Raising a lower bound one Pauli string at a time: one C–C σ bond and one C–O π bond of malonaldehyde enol with its O1–C2–C3–C4 dihedral at 180°

Malonaldehyde enol (C₃H₄O₂, SMILES O=C/C=C\O, with its heavy atoms numbered from the left), with its O1–C2–C3–C4 dihedral at 180°. Bond lengths in Å: O1–C2 1.21; C2–C3 1.45. We keep 4 electrons in 4 localized RHF/6-31G orbitals, and freeze the other 34. Filled in the mean field: 1 = σ(C2–C3), 2 = π(O1–C2). Empty: 3 = π*(O1–C2), 4 = σ*(C2–C3).

We keep only the states in which each of the orbital pairs (1, 4) and (2, 3) holds one up and one down electron. Each electron is then a qubit, which is 0 in the first orbital of its pair and 1 in the second. Qubits 1 and 2 are the pairs' up electrons, and 3 and 4 their down electrons. Leaving out states can only raise the energy, so a lower bound for these qubits is not one for the whole active space. In Pauli strings, with rounded coefficients in millihartree and without its constant or any very small terms, H is defined as the average of this sum and its image under the exchange of qubits 1 ↔ 3 and 2 ↔ 4:
25 X1 − 1068 Z1 − 87 X2 − 431 Z2 − 31 X1X2 − 8 X1Z2 + 2 Y1Y2 − 7 Z1X2 − 4 Z1Z2 + 151 X1X3 + 4 X1Z3 + 14 Z1Z3 − 60 X1X4 − 22 X1Z4 − 9 Z1X4 − 2 Z1Z4 + 154 X2X4 + 103 X2Z4 + 23 Z2Z4

E₀ is the lowest eigenvalue of this H. Its energy is linear in the moments, the expectation values of Pauli strings. As H is real, we can take the state to be real, so that strings with an odd number of Y's have moment zero. We also average the state over the exchange, so that a string and its image have the same moment. Minimizing ⟨H⟩ over all values of the moments that meet a chosen set of necessary conditions is a semidefinite program, and gives a lower bound (the moment or sum-of-squares hierarchy, or bootstrap).

The conditions that we impose are:
- Box bounds: every moment is within ±1.
- The square O†O has ⟨O†O⟩ ≥ 0 for every real combination O of the operators in a chosen basis, so that their moment matrix ⟨A†B⟩ is positive semidefinite. The basis can hold 1 and any string on one or two qubits, times i if it has an odd number of Y's. Products follow from X² = Y² = Z² = 1, XY = iZ, YZ = iX and ZX = iY. A moment enters the program when it first appears in H or in a condition, so a larger basis can bring new unknowns. So we test a candidate on the known part of its matrix, leaving out the operators whose products with it are new moments.

This H is small enough to diagonalize, so we do that first. To make a trial state, we take the main kets of the exact lowest state, and optimize and round their amplitudes. This trial state, which we don't normalize, gives an upper bound. Its kets give the qubits in order, with Z = 1 on 0 and Z = −1 on 1.
ψ = 500|0000⟩ − 89|0101⟩ − 35|1010⟩ − 16|0100⟩ − 16|0001⟩ + 9|0110⟩ + 9|1001⟩ + 6|1111⟩ + |1110⟩ + |1011⟩
Its energy is U ≈ −1506.994, and its correlation energy, counted from its first ket, is 39. By the gap we mean U minus the lower bound, and by a gain or loss a rise or fall of the lower bound. We also use E₀ to judge our progress and decide when to stop.

We start with these operators in the basis:
Basis: 1, X1, Z1, X2, Z2, X3, Z3, X4, Z4
The bound is then −1811.

At each step we look for single operators or small groups that would rule out the current minimizer, and shortlist them, mainly by cheap estimates that use ψ. We try each candidate by solving again, and keep the one that raises the bound most per operator. Those that we show or work through are picked afterwards: the winner, and a sample that favours large gains and violations. Choices are made before rounding, and ties or very near ties are broken arbitrarily. Gains, losses and computed bounds follow from the rounded gaps, so a very small gain or loss shows as zero. Moments, matrix entries, weights and other diagnostics are each rounded from unrounded values, so they can disagree in the last digits, or show as zero when small. Numbers are computed in floating point unless they are called proved. Proved bounds are rounded outwards, and the windows between them come from the printed numbers, as do percentages. By the minimizer we mean the optimal moments, taken near their analytic centre if they aren't unique.

The dual solution is a certificate: it writes ⟨H⟩ as the bound plus nonnegative terms, such as weighted squares. A term's slack is its value in ψ, so the slacks add up to the gap and show where the bound, or ψ, falls short. In a tight certificate, an operator's square can therefore have a large weight only if the operator nearly annihilates ψ. A certificate's split into squares isn't unique, so squares that we quote in different places can come from different splits. If a square averages to −v at the minimizer, forcing it up to zero should raise the bound by about kv²/2, where k is its stiffness. A new operator often gains more than that, since it allows other squares too. One extra solve gives the stiffness of every square: 1/k = gᵀ(∇²Φ)⁻¹g, where g is the gradient of that average with respect to the independent moments, and Φ = −μ Σ log det is the interior-point solver's barrier, summed over the blocks and scalar inequalities, at the central path's point with μ = gap/200. These estimates can be a poor guide, so we leave them out of a step's table, or its set of worked examples, if that has an estimate far above the gap.

Step 1. The gap is 304. We try 50 candidates, and show 12.
Terms with most slack, taking at most one from each block: the square of X1 + X3 − 0.51 X2 − 0.51 X4 + … with weight 70 has 142.
(a) The minimizer has ⟨X1X4⟩ = 0.99 (0.04 in ψ; coefficient −60 in ⟨H⟩, counting every term with this moment) and ⟨Z2⟩ = 0.99. For O = X2 + 0.7 iY2 − 0.7 X3,
⟨O†O⟩ = 1.98 − 1.4⟨Z2⟩ − 1.4⟨X1X4⟩ = 1.98 − 1.39 − 1.39 = −0.80, against 0.62 in ψ.
Adding iY2 would give the enlarged matrix the lowest eigenvalue −0.51, whose eigenvector's square has stiffness 960, which suggests a gain of 125. It gains 152.
(b) The minimizer has ⟨X1X3⟩ = −1.00 (−0.14 in ψ; coefficient 151 in ⟨H⟩) and ⟨Z1⟩ = 1.00. For O = X1 + 0.7 iY1 + 0.7 X3,
⟨O†O⟩ = 1.98 − 1.4⟨Z1⟩ + 1.4⟨X1X3⟩ = 1.98 − 1.40 − 1.40 = −0.82, against 0.40 in ψ.
Adding iY1 would give eigenvalue −0.51 and stiffness 990, so we expect 129. It gains 170.
Gains from other candidates: iY3 → 170; X1X2 → 30; iX1Y2 → 31; iY1X2 → 33; X1X3 → 145; iY1X3 → 145; Y1Y3 and Z1Z3 → 145; iZ1Y3 → 29; Y1Y4 and Z1Z4 → 30; X2X4 → 113.
We keep iY1. To see why iY1 and X1 go together, note that iY1|0000⟩ = −X1|0000⟩. So this ket of ψ is annihilated by iY1 + X1. Its square averages to 0.021 in ψ, against 1.0 for iY1 alone. The new certificate has iY1 in the square of X1 + 0.99 iY1 + 0.15 X3 − 0.06 X4 + …, with weight 513.

In tables, O combines the new operators, and perhaps some already in the basis, so that its square has a negative average at the minimizer.

Step 2. The gap is 134.2. We try 51 candidates, and show 9.
Terms with most slack: the square of X4 + X2 + 0.38 Z4 − 0.49 + … with weight 76 has 107.
The off-diagonal moments that lower the minimizer's energy most, relative to ψ, are ⟨X2X4⟩ = −0.98 (−0.34 in ψ; coefficient 154 in ⟨H⟩) and ⟨X2Z4⟩ = −0.21 (−0.07 in ψ; coefficient 103 in ⟨H⟩).
The minimizer has ⟨Y1Y2⟩ = −1 (−0.01 in ψ; coefficient 2 in ⟨H⟩) and ⟨Z2⟩ = 0.99. For O = iY2 + 0.7 iY1 + 0.7 X2,
⟨O†O⟩ = 1.98 + 1.4⟨Y1Y2⟩ − 1.4⟨Z2⟩ = 1.98 − 1.40 − 1.39 = −0.81, against 0.66 in ψ.
Adding iY2 would give eigenvalue −0.73 and stiffness 26, so we expect 6.9. It gains 128.2.
Other candidates:
add | O | ⟨O†O⟩ | in ψ | gain
iZ1Y2 | iZ1Y2 + 0.7 X1 + 0.7 X2 | −0.83 | 0.66 | 98.7
Z1Z3 | Z1 + Z3 − Z1Z3 − 1 | −0.092 | 0.078 | 0.3
Z1X4 | Z1 − X4 + Z1X4 − 1 | −0.079 | 0.040 | 0.0
X2X4 | Z2 − X2X4 − 1.4 | −1.6 | 0.38 | 112.3
X2Z4 | X2 + 0.7 X4 − 0.7 X2Z4 | −0.78 | 0.19 | 124.8
Z2X4 | X4 + 0.7 X2 − 0.7 Z2X4 | −0.78 | 0.19 | 124.8
iX3Y4 | Z3 − 0.7 Z4 − 0.7 iX3Y4 | −0.83 | 0.66 | 2.1
Y3Y4 | Z4 − Y3Y4 − 1.4 | −1.6 | 1.3 | 2.0
We keep iY2. Note that iY2|0000⟩ = −X2|0000⟩. So this ket of ψ is annihilated by iY2 + X2. Its square averages to 0.13 in ψ, against 1.0 for iY2 alone. The new certificate has iY2 in the square of X2 + 0.92 iY2 + 0.4 X4 − 0.29 + …, with weight 194.

Step 3. The gap is 5.99. We try 50 candidates, and show 9.
The minimizer has ⟨Z1Z2⟩ = 0.966 (0.93 in ψ), ⟨Z2⟩ = 0.916 (0.936 in ψ) and ⟨Z1⟩ = 0.988. For O = Z3 − Z4 + Z3Z4 − 1,
⟨O†O⟩ = 4 − 4⟨Z1Z2⟩ + 4⟨Z2⟩ − 4⟨Z1⟩ = 4.000 − 3.864 + 3.664 − 3.952 = −0.152, against 0.080 in ψ.
Adding Z3Z4 would bring in 4 new moments, and give eigenvalue −0.039 and stiffness 110, so we expect 0.08. It gains 0.06.
Other candidates:
add | lowest eigenvector of the enlarged matrix | eigenvalue −v | eigenvector's square in ψ | k | kv²/2 | gain
iY4, Z2X4, iZ2Y4 | 0.5 X4 + 0.5 iY4 − 0.5 Z2X4 − 0.5 iZ2Y4 + … | −0.15 | 0.12 | 690 | 7.8 | 5.29
iY1Z2 | 0.8 X1 + 0.5 iY1 + 0.3 iY1Z2 + 0.1 X3 + … | −0.015 | 0.012 | 430 | 0.05 | 0.11
iX1Y3 | 0.8 Z3 − 0.4 Z4 + 0.1 iX1Y3 − 0.3 + … | −0.015 | 0.039 | 430 | 0.05 | 0.08
iY1X3 | 0.8 Z1 − 0.4 Z2 + 0.1 iY1X3 − 0.3 + … | −0.015 | 0.038 | 430 | 0.05 | 0.09
Z1Z4 | 0.5 Z1 + 0.5 Z4 − 0.5 Z1Z4 − 0.5 | −0.060 | 0.0018 | 110 | 0.20 | 0.11
X2X4 | 0.4 Z2 + 0.4 Z4 − 0.3 X2X4 − 0.8 + … | −0.093 | 0.0068 | 2500 | 11 | 5.23
X2Z4 | 0.8 X2 + 0.4 iY2 − 0.4 X2Z4 + 0.3 X4 + … | −0.093 | 0.0070 | 2600 | 11 | 5.16
Z2Z4 | 0.5 Z2 + 0.5 Z4 − 0.5 Z2Z4 − 0.5 + … | −0.15 | 0.12 | 690 | 7.8 | 2.05
We keep X2X4. The new certificate has X2X4 in the square of X2 + 0.99 iY2 − 0.38 X2X4 − 1.08 + …, with weight 41, and its cross terms with X2X4 supply 33 of the coefficient 154 of ⟨X2X4⟩ in ⟨H⟩.

Step 4. The gap is 0.764. We try 51 candidates, and show 9.
Terms with most slack: the square of Z1 + Z3 + 0.86 X1 − 1.86 + … with weight 7.1 has 0.59.
(a) The minimizer has ⟨Z1Z3⟩ = 0.956 (1.00 in ψ), ⟨Z1⟩ = 0.988 and ⟨X1X3⟩ = −0.146. For O = Z1 + Z3 − 0.3 X1X3 − 2,
⟨O†O⟩ = 6.09 + 2⟨Z1Z3⟩ − 8⟨Z1⟩ + 1.2⟨X1X3⟩ = 6.090 + 1.912 − 7.904 − 0.175 = −0.077, against 0.0034 in ψ.
Adding X1X3 would bring in the new moments ⟨X1X2X3⟩, ⟨X1Z2X3⟩ and ⟨X1X2X3X4⟩, and give eigenvalue −0.013 and stiffness 17000, so we expect 1.4, except that a gain can't exceed the gap. It gains 0.387.
(b) The minimizer has ⟨Z1Z2⟩ = 0.9416 (0.926 in ψ) and ⟨X2X4⟩ = −0.3418. For O = Z3Z4 − 0.36 X2X4 − 1.06,
⟨O†O⟩ = 2.2532 − 2.12⟨Z1Z2⟩ + 0.7632⟨X2X4⟩ = 2.2532 − 1.9962 − 0.2609 = −0.0039, against 0.028 in ψ.
Adding Z3Z4 would bring in 4 new moments, and give eigenvalue −0.0068 and stiffness 950, so we expect 0.022. It gains 0.019. The new minimizer satisfies this square mainly by moving ⟨Z1Z2⟩ from 0.942 to 0.931.
Gains from other candidates: iY3 and Z1X3 → 0.403; X1Z3 → 0.385; X1Z3 and iY1Z3 → 0.398; Z1Z3 → 0.171; X1X4 → 0.022; iX1Y4 → 0.001; iX2Y4 → 0.035.
We keep X1X3.

Step 5. The gap is 0.377. We try 50 candidates, and show 11.
(a) The minimizer has ⟨X1X2X3X4⟩ = 0.97 (0.05 in ψ; coefficient 0 in ⟨H⟩) and ⟨Z2⟩ = 0.94. For O = X2X4 − 0.7 X1X3 + 0.7 iY2X4,
⟨O†O⟩ = 1.98 − 1.4⟨X1X2X3X4⟩ − 1.4⟨Z2⟩ = 1.98 − 1.36 − 1.32 = −0.70, against 0.60 in ψ.
Adding iY2X4 would bring in the new moments ⟨Y2Y4⟩ and ⟨Y1Y2X4⟩, and give eigenvalue −0.41 and stiffness 13, so we expect 1.1, except that a gain can't exceed the gap. It gains 0.215.
(b) The minimizer has ⟨Z1⟩ = 0.99. For O = X1X3 + 0.7 iX1Y3 − 0.7 X2X4,
⟨O†O⟩ = 1.98 − 1.4⟨Z1⟩ − 1.4⟨X1X2X3X4⟩ = 1.98 − 1.39 − 1.36 = −0.77, against 0.53 in ψ.
Adding iX1Y3 would bring in the new moments ⟨Y1Y3⟩ and ⟨X1Y2Y3⟩, and give eigenvalue −0.42 and stiffness 12, so we expect 1.1, except that a gain can't exceed the gap. It gains 0.199.
Gains from other candidates: iY1Z2 → 0.209; iZ1Y2 → 0.208; iY1X3 → 0.205; Z1X4 → 0.210; iZ1Y4 → 0.152; Z1Z4 → 0.185; X2Z3 and Z3X4 → 0.213; iY2Z3 → 0.176; Z3X4 → 0.209.
We keep iY2X4. Note that iY2X4|0000⟩ = −X2X4|0000⟩. So this ket of ψ is annihilated by iY2X4 + X2X4. Its square averages to 0.13 in ψ, against 1.0 for iY2X4 alone. The new certificate has iY2X4 in the square of X2 + 0.95 iY2 + 0.37 X4 + 0.33 iY2X4 + 0.27 X2X4 + …, with weight 45.

Step 6. The gap is 0.162. We try 45 candidates, and show 8.
Terms with most slack: the square of X1 + 0.98 iY1 − 0.61 X2 − 0.57 iY2 + … with weight 239 has 0.074.
add | eigenvector | −v | in ψ | k | kv²/2 | gain
iY4 | 0.6 X2 + 0.6 X4 + 0.4 iY2 + 0.4 iY4 + … | −0.00086 | 0.00013 | 140000 | 0.052 | 0.029
iY1Z2 | 0.5 X1 + 0.5 iY1 + 0.03 iY1Z2 + 0.5 + … | −0.00013 | 0.00042 | 78000 | 0.001 | 0.006
iX1Y3 | 0.5 iX1Y3 + 0.5 X1X3 + 0.4 Z3 + 0.4 + … | −0.010 | 0.0011 | 57 | 0.003 | 0.006
iY1X3 | 0.5 iY1X3 + 0.5 X1X3 + 0.4 Z1 + 0.4 + … | −0.010 | 0.0011 | 57 | 0.003 | 0.006
iX1Y4 | 0.4 Z4 + 0.4 Z2 − 0.016 iX1Y4 − 0.7 + … | −0.00016 | 0.00069 | 19000 | <0.001 | 0.000
iY2X3 | 0.7 Z2 + 0.3 iY2X4 − 0.03 iY2X3 − 0.5 + … | −0.00055 | 0.00075 | 13000 | 0.002 | 0.010
Z2X3 | 0.7 X1 + 0.7 iY1 + 0.2 X3 − 0.1 Z2X3 + … | −0.0027 | 0.0025 | 560 | 0.002 | 0.003
iY2Z4 | 0.7 iY2 + 0.6 X2 + 0.3 X4 − 0.2 iY2Z4 + … | −0.000094 | 0.00023 | 250000 | 0.001 | 0.004
We keep iY4. Note that iY4|0000⟩ = −X4|0000⟩. So this ket of ψ is annihilated by iY4 + X4. Its square averages to 0.13 in ψ, against 1.0 for iY4 alone. The new certificate has iY4 in the square of X4 + 0.93 iY4 + 0.37 X2 − 0.36 + …, with weight 182.

With 6 operators added, the bound is −1507.127 and the gap is 0.133. We stop here, because little is left to gain in this way.

Putting every allowed operator into the basis would leave a gap of 0.058.

To see which of the first 5 choices still matter, we take each out of the final basis in turn:
operators | gain when added | loss if removed now
iY1 | 170 | 5.70
iY2 | 128.2 | 2.000
X2X4 | 5.23 | 0.000
X1X3 | 0.387 | 0.569
iY2X4 | 0.215 | 0.244

The sum-of-squares certificate for the conditions that we chose, rounded to rational numbers and verified in exact arithmetic, proves E₀ ≥ −1507.128. These are some of its main squares:
weight | operator | slack
513 | X1 + 0.99 iY1 + 0.14 X3 − 0.05 X4 + … | 0.053
182 | X4 + 0.93 iY4 + 0.39 X2 − 0.37 + … | 0.057
7.3 | Z3 + 0.95 Z1 − 0.27 X1X3 − 1.92 + … | 0.018
6.8 | iY2 + 0.94 X2 + 0.39 Z4 − 0.59 + … | 0.005
0.13 | Z2 + 0.91 Z4 − 0.76 X2X4 − 1.99 + … | 0.001
Note that X1|0000⟩ = −iY1|0000⟩. So this ket of ψ is annihilated by X1 + iY1. Its square averages to 0.021 in ψ, against 1.0 for X1 alone.

With the trial state, we have proved −1507.128 ≤ E₀ ≤ −1506.994, a window of 0.134, or 0.34% of ψ's correlation energy. Our earlier diagonalization gave E₀ ≈ −1507.053, so the lower bound is off by 0.075 and the upper by 0.059.